Raising a lower bound one Pauli string at a time: 6 electrons in 6 orbitals of the molecule CB=C=S

The molecule C₂H₃BS (SMILES CB=C=S, with its heavy atoms numbered from the left). Its heavy atoms lie along y. Bond lengths in Å: B–C3 1.37; C3–S 1.60. We keep 6 electrons in 6 localized RHF/6-31G orbitals, and freeze the other 30. Filled in the mean field: 1 = πz(C3–S), 2 = πx(B–C3), 3 = px(S). Empty: 4 = πz*(C3–S), 5 = pz(B), 6 = πx*(B–C3).

We keep only the states in which each of the orbital pairs (1, 4) and (2, 6) holds one up and one down electron. Orbital 3 stays full. Orbital 5 stays empty. Each electron is then a qubit, which is 0 in the first orbital of its pair and 1 in the second. Qubits 1 and 2 are the pairs' up electrons, and 3 and 4 their down electrons. Leaving out states can only raise the energy, so a lower bound for these qubits is not one for the whole active space. In Pauli strings, with rounded coefficients in millihartree and without its constant or any very small terms, H is defined as the average of this sum and its image under the exchange of qubits 1 ↔ 3 and 2 ↔ 4:
30 X1 − 293 Z1 − 15 X2 − 362 Z2 − 57 X1X2 + 12 X1Z2 + 24 Z1X2 − 4 Z1Z2 + 123 X1X3 − 58 X1Z3 + 12 Z1Z3 − 71 X1X4 + 16 X1Z4 + 30 Z1X4 − 3 Z1Z4 + 118 X2X4 − 40 X2Z4 + 9 Z2Z4

E₀ is the lowest eigenvalue of this H. Its energy is linear in the moments, the expectation values of Pauli strings. As H is real, we can take the state to be real, so that strings with an odd number of Y's have moment zero. We also average the state over the exchange, so that a string and its image have the same moment. Minimizing ⟨H⟩ over all values of the moments that meet a chosen set of necessary conditions is a semidefinite program, and gives a lower bound (the moment or sum-of-squares hierarchy, or bootstrap).

The conditions that we impose are:
- Box bounds: every moment is within ±1.
- The square O†O has ⟨O†O⟩ ≥ 0 for every real combination O of the operators in a chosen basis, so that their moment matrix ⟨A†B⟩ is positive semidefinite. The basis can hold 1 and any string, times i if it has an odd number of Y's. Products follow from X² = Y² = Z² = 1, XY = iZ, YZ = iX and ZX = iY. A moment enters the program when it first appears in H or in a condition, so a larger basis can bring new unknowns. So we test a candidate on the known part of its matrix, leaving out the operators whose products with it are new moments.

This H is small enough to diagonalize, so we do that first. To make a trial state, we take the main kets of the exact lowest state, and optimize and round their amplitudes. This trial state, which we don't normalize, gives an upper bound. Its kets give the qubits in order, with Z = 1 on 0 and Z = −1 on 1.
ψ = 500|0000⟩ − 100|1010⟩ − 77|0101⟩ + 19|0110⟩ + 19|1001⟩ + 17|1111⟩ + 16|1000⟩ + 16|0010⟩ + 10|0100⟩ + 10|0001⟩ + 7|1100⟩ + 7|0011⟩ − 6|1110⟩ − 6|1011⟩ − 4|1101⟩ − 4|0111⟩
Its energy is U ≈ −687.278, and its correlation energy, counted from its first ket, is 46. By the gap we mean U minus the lower bound, and by a gain or loss a rise or fall of the lower bound. We also use E₀ to judge our progress and decide when to stop.

We start with these operators in the basis:
Basis: 1, Z1, Z2, Z3, Z4, X1X2, X1X3, X1Z3, Z1X3, X1X4, X2X3, X2X4, X2Z4, Z2X4, X3X4
The bound is then −736.2.

At each step we look for single operators or small groups that would rule out the current minimizer, and shortlist them, mainly by cheap estimates that use ψ. We try each candidate by solving again, and keep the one that raises the bound most per operator. Those that we show or work through are picked afterwards: the winner, and a sample that favours large gains and violations. Choices are made before rounding, and ties or very near ties are broken arbitrarily. Gains, losses and computed bounds follow from the rounded gaps, so a very small gain or loss shows as zero. Moments, matrix entries, weights and other diagnostics are each rounded from unrounded values, so they can disagree in the last digits, or show as zero when small. Numbers are computed in floating point unless they are called proved. Proved bounds are rounded outwards, and the windows between them come from the printed numbers, as do percentages. By the minimizer we mean the optimal moments, taken near their analytic centre if they aren't unique.

The dual solution is a certificate: it writes ⟨H⟩ as the bound plus nonnegative terms, such as weighted squares. A term's slack is its value in ψ, so the slacks add up to the gap and show where the bound, or ψ, falls short. In a tight certificate, an operator's square can therefore have a large weight only if the operator nearly annihilates ψ. A certificate's split into squares isn't unique, so squares that we quote in different places can come from different splits. If a square averages to −v at the minimizer, forcing it up to zero should raise the bound by about kv²/2, where k is its stiffness. A new operator often gains more than that, since it allows other squares too. One extra solve gives the stiffness of every square: 1/k = gᵀ(∇²Φ)⁻¹g, where g is the gradient of that average with respect to the independent moments, and Φ = −μ Σ log det is the interior-point solver's barrier, summed over the blocks and scalar inequalities, at the central path's point with μ = gap/200.

Step 1. The gap is 48.9. We try 50 candidates, and show 7.
Terms with most slack, taking at most one from each block: the square of X1X2 − X3X4 + 0.94 X1Z3 − 0.94 Z1X3 + … with weight 5.1 has 19.
(a) The minimizer has ⟨X1Z4⟩ = −0.81 (0.04 in ψ; coefficient 16 in ⟨H⟩, counting every term with this moment) and ⟨Z1Z4⟩ = 0.92. For O = Z2X4 + 0.7 X3X4 − 0.7 Z3X4,
⟨O†O⟩ = 1.98 + 1.4⟨X1Z4⟩ − 1.4⟨Z1Z4⟩ = 1.98 − 1.13 − 1.29 = −0.44, against 0.81 in ψ.
Adding Z3X4 would bring in the new moment ⟨Z1X2Z3⟩, and give the enlarged matrix the lowest eigenvalue −0.65, whose eigenvector's square has stiffness 290, which suggests a gain of 61, except that a gain can't exceed the gap. It gains 31.1.
(b) The minimizer has ⟨X1X2Z3Z4⟩ = 0.77 (0.05 in ψ; coefficient 0 in ⟨H⟩), ⟨Z2⟩ = 0.96, ⟨Z1Z3⟩ = 0.99 and ⟨X1X2Z3⟩ = 0.04. For O = Z1 − Z2X3X4 − 0.7 Z3 + 0.6 X3X4,
⟨O†O⟩ = 2.85 − 2⟨X1X2Z3Z4⟩ − 1.4⟨Z1Z3⟩ + 1.2⟨X1X2Z3⟩ − 1.2⟨Z2⟩ = 2.85 − 1.54 − 1.39 + 0.05 − 1.15 = −1.18, against 0.25 in ψ.
Adding Z2X3X4 would bring in the new moment ⟨X1Y2Y4⟩, and give eigenvalue −0.63 and stiffness 60, so we expect 12. It gains 18.1.
Gains from other candidates: X1 → 29.9; X3 → 29.9; Z1X4 → 36.1; X2Z3 → 36.1; Y2Y3 → 11.1.
We keep Z1X4. To see why Z1X4 and Z2X4 go together, note that Z1X4|0000⟩ = Z2X4|0000⟩. So this ket of ψ is annihilated by Z1X4 − Z2X4. Its square averages to 0.25 in ψ, against 1.0 for Z1X4 alone. The new certificate has Z1X4 in the square of Z4 + 0.65 Z2X4 − 0.55 Z1X4 − 0.67 + …, with weight 41, and its cross terms with Z1X4 supply all of the coefficient 30 of ⟨Z1X4⟩ in ⟨H⟩.

Step 2. The gap is 12.79. We try 50 candidates, and show 7.
Terms with most slack: the square of Z4 + 0.89 Z2X4 − 0.76 Z1X4 − 0.55 Z2 + … with weight 20 has 8.8.
The off-diagonal moments that lower the minimizer's energy most, relative to ψ, are ⟨Z1X2⟩ = −0.41 (0.03 in ψ; coefficient 24 in ⟨H⟩), ⟨X1Z4⟩ = −0.19 (0.04 in ψ; coefficient 16 in ⟨H⟩), ⟨X1⟩ = −0.06 (0.05 in ψ; coefficient 30 in ⟨H⟩) and ⟨X1X3⟩ = −0.402 (−0.380 in ψ; coefficient 123 in ⟨H⟩).
The minimizer has ⟨Z1X2⟩ = −0.41 (0.03 in ψ; coefficient 24 in ⟨H⟩), ⟨Y1Y3⟩ = 0.76 (0.39 in ψ; coefficient 0 in ⟨H⟩), ⟨Z1X4⟩ = 0.19 (0.03 in ψ; coefficient 30 in ⟨H⟩) and ⟨Z1Z3⟩ = 0.98. For O = X2X3 + 0.9 iZ1X2Y3 + 0.8 Z1X3 − 0.5 X1Z3,
⟨O†O⟩ = 2.7 − 1.8⟨Z1Z3⟩ + 1.6⟨Z1X2⟩ − 1.44⟨Z1X4⟩ − 0.8⟨Y1Y3⟩ = 2.70 − 1.76 − 0.66 − 0.27 − 0.61 = −0.60, against 0.62 in ψ.
Adding iZ1X2Y3 would bring in 4 new moments, and give eigenvalue −0.27 and stiffness 88, so we expect 3.2. It gains 3.57.
Other candidates:
add | lowest eigenvector of the enlarged matrix | eigenvalue −v | eigenvector's square in ψ | k | kv²/2 | gain
iY1 | 0.7 X1Z3 + 0.5 iY1 + 0.3 X1X4 − 0.3 Z1X3 + … | −0.34 | 0.21 | 91 | 5.3 | 5.56
X3, Z1X2X3, X1X2Z4 | 0.5 X2X3 − 0.5 X3 + 0.5 Z1X3 − 0.5 Z1X2X3 + … | −0.60 | 0.050 | 42 | 7.6 | 10.40
X4 | 0.6 X4 + 0.5 Z3 − 0.3 Z1X4 − 0.3 Z1 + … | −0.44 | 0.083 | 41 | 4.0 | 4.73
iY2X4 | 0.5 X2X4 + 0.5 iY2X4 − 0.4 Z4 − 0.3 Z2X4 + … | −0.35 | 0.036 | 86 | 5.3 | 5.71
Y2Y4 | 0.6 X2X4 + 0.5 Y2Y4 + 0.3 Z1X4 + 0.4 + … | −0.30 | 0.043 | 120 | 5.4 | 5.27
Z3X4 | 0.6 Z3X4 − 0.4 Z1X4 − 0.2 Z1 + 0.6 + … | −0.45 | 0.071 | 43 | 4.4 | 4.47
We keep iY2X4.

Step 3. The gap is 7.08. We try 50 candidates, and show 9.
Terms with most slack: the square of Z2X4 + 0.95 Z4 − 0.88 Z1X4 − 0.86 X2X4 + … with weight 15 has 4.2.
Off the diagonal, the energy is lowered most by ⟨X1Z3⟩ = 0.15 (0.08 in ψ; coefficient −58 in ⟨H⟩), ⟨X1Z4⟩ = −0.21 (0.04 in ψ; coefficient 16 in ⟨H⟩), ⟨X1Z2⟩ = −0.12 (0.05 in ψ; coefficient 12 in ⟨H⟩) and ⟨X1⟩ = 0.00 (0.05 in ψ; coefficient 30 in ⟨H⟩).
The minimizer has ⟨Y1Y3⟩ = 1.00 (0.39 in ψ; coefficient 0 in ⟨H⟩) and ⟨Z1⟩ = 0.91. For O = Z1X3 − 0.7 X3 − 0.7 X1Z3,
⟨O†O⟩ = 1.98 − 1.4⟨Z1⟩ − 1.4⟨Y1Y3⟩ = 1.98 − 1.27 − 1.40 = −0.69, against 0.15 in ψ.
Adding X3 would bring in the new moments ⟨X1X2X3⟩ and ⟨X1X2X4⟩, and give eigenvalue −0.41 and stiffness 61, so we expect 5.1. It gains 6.05.
Other candidates:
add | eigenvector | −v | in ψ | k | kv²/2 | gain
X1 | 0.7 X1Z3 − 0.5 X1 − 0.4 Z1X3 − 0.2 Z4 + … | −0.41 | 0.055 | 61 | 5.1 | 6.03
X1Z2 | 0.7 X1Z3 − 0.5 X1Z2 − 0.4 Z1X3 + 0.2 Z3 + … | −0.37 | 0.091 | 58 | 4.0 | 4.56
iX1Y3 | 0.7 Z1 + 0.6 iX1Y3 + 0.3 X1X3 − 0.2 + … | −0.49 | 0.024 | 26 | 3.1 | 1.04
iY1X3 | 0.7 Z3 + 0.6 iY1X3 + 0.3 X1X3 − 0.2 + … | −0.49 | 0.024 | 26 | 3.1 | 1.04
X1Z4 | 0.6 X1Z3 − 0.5 X1Z4 − 0.4 Z1X3 − 0.3 + … | −0.38 | 0.085 | 65 | 4.7 | 5.15
Z3X4 | 0.6 Z3X4 + 0.4 Z3 − 0.4 Z1 − 0.4 Z1X4 + … | −0.057 | 0.040 | 110 | 0.18 | 0.53
Y1X3Y4 | 0.6 Z1X4 − 0.6 Z2X4 − 0.3 X3X4 + 0.2 Y1X3Y4 + … | −0.049 | 0.079 | 2500 | 3.0 | 1.56
X1Z2Z3X4, Z1Z2X3X4 | 0.6 Z1Z2X3X4 − 0.5 X1Z2Z3X4 − 0.4 X3X4 + 0.2 Z1X4 + … | −0.46 | 0.076 | 35 | 3.7 | 4.38
We keep X3. The new certificate has X3 in the square of Z1 − 0.85 Z2 − 0.66 X1X3 − 0.25 X3 + …, with weight 28, and its cross terms with X3 supply 12 of the coefficient 16 of ⟨X1Z4⟩ in ⟨H⟩.

Step 4. The gap is 1.030. We try 50 candidates, and show 11.
Terms with most slack: the square of Z4 − 0.44 X2X4 + 0.28 Z2 − 1.43 + … with weight 79 has 0.46.
Off the diagonal, the energy is lowered most by ⟨X1Z4⟩ = −0.01 (0.04 in ψ; coefficient 16 in ⟨H⟩), ⟨Z1X2⟩ = −0.004 (0.030 in ψ; coefficient 24 in ⟨H⟩), ⟨X1X3⟩ = −0.3835 (−0.3800 in ψ; coefficient 123 in ⟨H⟩) and ⟨X2Z4⟩ = 0.058 (0.052 in ψ; coefficient −40 in ⟨H⟩).
The minimizer has ⟨X1Z4⟩ = −0.009 (0.04 in ψ; coefficient 16 in ⟨H⟩), ⟨X1Z2⟩ = 0.037 and ⟨Z2Z4⟩ = 0.989. For O = Z2 + X3 − Z4 − Z2X3Z4,
⟨O†O⟩ = 4 + 4⟨X1Z4⟩ − 4⟨Z2Z4⟩ − 4⟨X1Z2⟩ = 4.000 − 0.036 − 3.956 − 0.148 = −0.140, against 0.021 in ψ.
Adding Z2X3Z4 would bring in 4 new moments, and give eigenvalue −0.045 and stiffness 120, so we expect 0.12. It gains 0.143.
Other candidates:
add | eigenvector | −v | in ψ | k | kv²/2 | gain
iY3 | 0.6 iY3 + 0.5 Z2 + 0.3 X3 + 0.3 Z1X3 + … | −0.038 | 0.010 | 390 | 0.28 | 0.421
X4 | 0.5 X4 − 0.5 Z2X4 − 0.4 Z1X3 + 0.4 X3 + … | −0.063 | 0.0053 | 37 | 0.073 | 0.386
iZ1Y3 | 0.5 iZ1Y3 + 0.5 Z2 + 0.3 X3 + 0.3 Z1X3 + … | −0.034 | 0.0087 | 360 | 0.21 | 0.359
X1Z4 | 0.4 Z4 − 0.4 X1Z4 − 0.4 X3 − 0.4 + … | −0.036 | 0.022 | 190 | 0.12 | 0.411
iY3X4 | 0.6 X3X4 + 0.5 iY3X4 − 0.3 Z1 + 0.3 + … | −0.020 | 0.0029 | 890 | 0.18 | 0.588
Z1X2X3 | 0.5 iY2X4 − 0.5 Z1X2X3 + 0.5 X2X3 + 0.5 X2X4 + … | −0.069 | 0.0044 | 6.2 | 0.015 | 0.163
X1X2Z4 | 0.6 Z3 + 0.5 X1X2Z4 − 0.5 X1X2 − 0.2 + … | −0.078 | 0.0034 | 4.9 | 0.015 | 0.081
Z1X3X4 | 0.6 Z2 − 0.5 X3X4 + 0.5 Z1X3X4 − 0.3 + … | −0.073 | 0.0048 | 5.4 | 0.014 | 0.284
Z2X3X4 | 0.6 Z1 + 0.5 Z2X3X4 − 0.5 X3X4 − 0.2 + … | −0.085 | 0.0055 | 5.5 | 0.020 | 0.367
Z1X2X3X4 | 0.6 X2X4 + 0.6 iY2X4 + 0.3 Z3 − 0.05 Z1X2X3X4 + … | −0.0020 | 0.0037 | 46000 | 0.092 | 0.113
We keep iY3X4. Note that iY3X4|0000⟩ = −X3X4|0000⟩. So this ket of ψ is annihilated by iY3X4 + X3X4. Its square averages to 0.16 in ψ, against 1.0 for iY3X4 alone. The new certificate has iY3X4 in the square of X3X4 + 0.92 iY3X4 + 0.38 X1X4 − 0.13 Z1X4 + …, with weight 105.

Step 5. The gap is 0.442. We try 50 candidates, and show 8.
Terms with most slack: the square of X3X4 + 0.88 iY3X4 + 0.48 Z4 − 0.51 + … with weight 87 has 0.25.
add | eigenvector | −v | in ψ | k | kv²/2 | gain
iY3 | 0.7 iY3 + 0.4 Z1X3 − 0.2 X3X4 − 0.2 iY3X4 + … | −0.022 | 0.0030 | 74 | 0.018 | 0.139
X4 | 0.5 X4 − 0.5 Z2X4 + 0.4 Z3 − 0.4 Z2 + … | −0.029 | 0.0022 | 160 | 0.067 | 0.153
iZ2Y3 | 0.4 X3X4 + 0.4 iY3X4 − 0.2 iZ2Y3 + 0.5 + … | −0.0035 | 0.0030 | 2800 | 0.017 | 0.079
Z1X2X3 | 0.5 Z4 − 0.5 Z1X2X3 + 0.4 X2X3 − 0.3 X2X4 + … | −0.028 | 0.0043 | 10 | 0.004 | 0.009
iZ1Y3X4 | 0.5 iZ1Y3X4 − 0.5 Z1X3 + 0.5 X3 + 0.4 X3X4 + … | −0.021 | 0.0030 | 150 | 0.033 | 0.083
Z2X3X4 | 0.6 Z2X3X4 − 0.5 Z1 + 0.3 iY3X4 + 0.3 Z1X3 + … | −0.033 | 0.0025 | 18 | 0.010 | 0.082
X1Z2Z3X4 | 0.5 X1Z2Z3X4 − 0.4 X1X4 + 0.3 Z2 − 0.6 + … | −0.033 | 0.0020 | 10 | 0.005 | 0.019
Z1X2X3Z4 | 0.5 X2X3 − 0.5 Z1X2X3Z4 − 0.3 Z4 + 0.6 + … | −0.031 | 0.0017 | 12 | 0.006 | 0.020
We keep X4.

Step 6. The gap is 0.289. We try 50 candidates, and show 10.
add | eigenvector | −v | in ψ | k | kv²/2 | gain
iY1 | 0.5 iY1 − 0.5 X2X4 + 0.4 X1Z3 − 0.4 iY2X4 + … | −0.015 | 0.0015 | 300 | 0.034 | 0.171
iY3 | 0.6 iY3 + 0.4 Z4 + 0.3 X3 − 0.3 + … | −0.011 | 0.0003 | 560 | 0.034 | 0.179
iZ1Y3 | 0.5 Z4 + 0.5 iZ1Y3 + 0.4 X3 − 0.3 Z3 + … | −0.0066 | 0.00065 | 1200 | 0.026 | 0.122
X1Z2X4 | 0.5 X1Z2X4 + 0.5 Z1X3 − 0.4 X1X4 − 0.4 X3 + … | −0.015 | 0.0029 | 350 | 0.039 | 0.065
Y1Y2X4 | 0.3 Z1 + 0.3 Z4 + 0.03 Y1Y2X4 − 0.9 + … | −0.0010 | 0.0011 | 170000 | 0.085 | 0.068
Z1X2X4 | 0.7 X3X4 + 0.6 iY3X4 + 0.3 X1X4 − 0.09 Z1X2X4 + … | −0.00092 | 0.0011 | 190000 | 0.080 | 0.095
iX1X3Y4 | 0.4 Z2 + 0.4 X4 − 0.4 X2X4 − 0.2 iX1X3Y4 + … | −0.0060 | 0.0039 | 1700 | 0.031 | 0.067
iY1X3X4 | 0.6 Z2 − 0.5 Z1X4 + 0.4 X4 − 0.2 iY1X3X4 + … | −0.0079 | 0.00086 | 3000 | 0.094 | 0.088
iX2X3Y4 | 0.6 Z3 − 0.5 Z2X4 + 0.5 X4 + 0.05 iX2X3Y4 + … | −0.0022 | 0.0010 | 18000 | 0.044 | 0.056
X1X2Z3X4 | 0.6 X3X4 + 0.6 iY3X4 − 0.2 X2X4 + 0.03 X1X2Z3X4 + … | −0.0010 | 0.0012 | 160000 | 0.080 | 0.088
We keep iY3. Note that iY3|0000⟩ = −X3|0000⟩. So this ket of ψ is annihilated by iY3 + X3. Its square averages to 0.16 in ψ, against 1.0 for iY3 alone. The new certificate has iY3 in the square of iY3 + 0.82 X3 + 0.37 X1Z3 − 0.67 + …, with weight 36, and its cross terms with iY3 supply 27 of the coefficient 123 of ⟨X1X3⟩ in ⟨H⟩.

Step 7. The gap is 0.110. We try 50 candidates, and show 7.
Terms with most slack: the square of X2X4 − 0.78 Z1 + 0.75 iY2X4 + 2.01 + … with weight 42 has 0.070.
add | eigenvector | −v | in ψ | k | kv²/2 | gain
iY1 | 0.4 iY1 + 0.4 X1Z3 + 0.4 iY2X4 + 0.4 X2X4 + … | −0.0036 | 0.0015 | 1100 | 0.007 | 0.047
iY2Z3, iX1Y2X4, X2Z3Z4 | 0.5 X2Z3Z4 + 0.5 iY2Z3 + 0.4 iY2X4 + 0.4 Z2 + … | −0.0042 | 0.00028 | 4700 | 0.041 | 0.093
X1X2X3 | 0.3 X2X4 + 0.3 Z1X3 + 0.04 X1X2X3 + 0.7 + … | −0.0010 | 0.00059 | 85000 | 0.043 | 0.079
iX1Y2X3 | 0.6 Z2 − 0.4 X3X4 + 0.03 iX1Y2X3 − 0.5 + … | −0.00044 | 0.00040 | 240000 | 0.023 | 0.014
X1X2X4 | 0.4 X3X4 + 0.4 iY3X4 − 0.4 X3 + 0.03 X1X2X4 + … | −0.00061 | 0.00073 | 160000 | 0.030 | 0.036
X1X2Z4 | 0.5 X3 + 0.5 X1X2 − 0.4 X1X2Z4 + 0.3 iY3 + … | −0.0067 | 0.0014 | 1000 | 0.022 | 0.044
Z1X2X4 | 0.6 X3X4 + 0.5 iY3X4 + 0.4 Z1X3 − 0.09 Z1X2X4 + … | −0.0010 | 0.0010 | 110000 | 0.055 | 0.020
We keep X1X2X3.

With 7 operators added, the bound is −687.309 and the gap is 0.031. We stop here, because little is left to gain in this way.

Putting every allowed operator into the basis would leave a gap of 0.001.

To see which of the first 6 choices still matter, we take each out of the final basis in turn:
operators | gain when added | loss if removed now
Z1X4 | 36.1 | 0.534
iY2X4 | 5.71 | 0.126
X3 | 6.05 | 0.284
iY3X4 | 0.588 | 0.054
X4 | 0.153 | 0.167
iY3 | 0.179 | 0.151

The sum-of-squares certificate for the conditions that we chose, rounded to rational numbers and verified in exact arithmetic, proves E₀ ≥ −687.309. These are some of its main squares:
weight | operator | slack
111 | iY2X4 + 0.96 X2X4 + 0.3 Z2 − 0.25 Z1 + … | 0.009
42 | Z2 − 0.35 X2X4 + 0.21 Z2X4 − 1.48 + … | 0.005
39 | Z1 − 0.65 X1X3 + 0.57 Z3 − 1.2 + … | 0.008
22 | Z3 − 0.83 iY3 + 0.54 Z4 − 1.62 + … | 0.003
6.1 | Z1X3 + 0.74 iY3 + 0.73 Z4 − 0.78 + … | 0.001
1.1 | X3X4 + 0.97 iY3X4 − 0.93 Z4 + 0.94 + … | 0.004
Note that iY2X4|0000⟩ = −X2X4|0000⟩. So this ket of ψ is annihilated by iY2X4 + X2X4. Its square averages to 0.10 in ψ, against 1.0 for iY2X4 alone.

With the trial state, we have proved −687.309 ≤ E₀ ≤ −687.277, a window of 0.032, or 0.070% of ψ's correlation energy. Our earlier diagonalization gave E₀ ≈ −687.279, so the lower bound is off by 0.030 and the upper by 0.002.